Gap of an XYZ ferromagnet at its factorizing field on the stack of kagome layers

Spins ½ sit on the stack of kagome layers (each site has 4 in-plane bonds and 2 interlayer bonds). H sums a term h over the bonds: P + 2Q, where P projects on |↑↑⟩ − 2|↓↓⟩ and Q on the singlet. Bound the least nonzero level Δ in the limit of large tori.

All bounds are rounded outwards (lower ones down, upper ones up). The percentage width comes from the printed bounds.

In Pauli matrices, h = 3/4 − (7/10)XX′ − (3/10)YY′ − (1/4)ZZ′ − (3/20)(Z + Z′). The two uniform products of |↑⟩ ± (√2/2)|↓⟩ have zero energy, and overlap by 1/3 per site.

Upper bounds. Call one ground state's spin 0 and the orthogonal spin 1. Then h gives 01 the energy 7/5 and 11 the energy 1/5, with amplitude −3/5 for 01 ↔ 10 and −√2/5 for 01 ↔ 11. Waves of a few flips become orthogonal to both ground states on large tori. One flip spread evenly over all sites costs 6 × 4/5 = 24/5. The normalized uniform waves of one flip, two on in-plane bonds and two on interlayer bonds have the matrix [[24/5,−4/5,−2√2/5], [−4/5,13,0], [−2√2/5,0,71/5]], whose lowest level gives Δ ≤ 4.69. Bloch waves of all configurations within 1, 2 moves of one flip (12, 80 per cell, 0.06 s) give 4.69, 4.68, and 98.2% of the best one's weight is on single flips. Allowing up to 4 moves gains nothing in the first 3 digits.

Lower bounds come from H² ≥ γH. In H², products of disjoint bonds are ≥ 0, and adjacent ones obey {h,h′} ≥ −c(h + h′), with c set by the worse parity sector of three spins:
on ↓↑↑, ↑↓↑, ↑↑↓, ↓↓↓: h + h′ = [[6,−5,0,−2], [−5,10,−5,0], [0,−5,6,−2], [−2,0,−2,8]]/5, {h,h′} = [[10,−30,29,−18], [−30,50,−30,20], [29,−30,10,−18], [−18,20,−18,32]]/25, c = 19/30
Also h ≤ h² ≤ 2h. So each bond is left with γ = 1 − 10 × 19/30 ≈ −5.3, which proves nothing.

Knabe's argument squares the star of bonds at each site, which counts each adjacent pair once and each h² twice. The star of 6 has gap ≥ 1.02. Then each bond is left with γ = 1.02 + 1.02 − 2, and Δ ≥ 1/25.
The triangles of bonds have gap 7/5. Square each instead, correct the count of h², and pay c for the adjacent pairs left over. Then the weakest bonds, the interlayer ones, are left with γ = 1 − 10 × 19/30 ≈ −5.3, which proves nothing.

A semidefinite program instead splits H² − γH, sharing out its nearby products and each P and Q among clusters so that every cluster's operator is ≥ 0:
clusters added | shapes so far | unknown weights | Δ ≥ | seconds
three connected sites | 4 | 10 | fails (≈ −3.1) | 0.02
a site with its neighbours and all their mutual bonds | 5 | 24 | 0.942 | 0.2
loops of 3, 4 and 6 sites | 7 | 36 | 2.14 | 0.3
all connected sets of 4 | 19 | 122 | 2.17 | 0.5
all connected sets of 5 | 64 | 701 | 3.18 | 2
two loops with a common bond, up to 7 sites | 68 | 765 | 3.98 | 3
Without the products of disjoint bonds, the last row would give 0.915.

So 3.98 ≤ Δ ≤ 4.68, a width of 15% of the upper bound.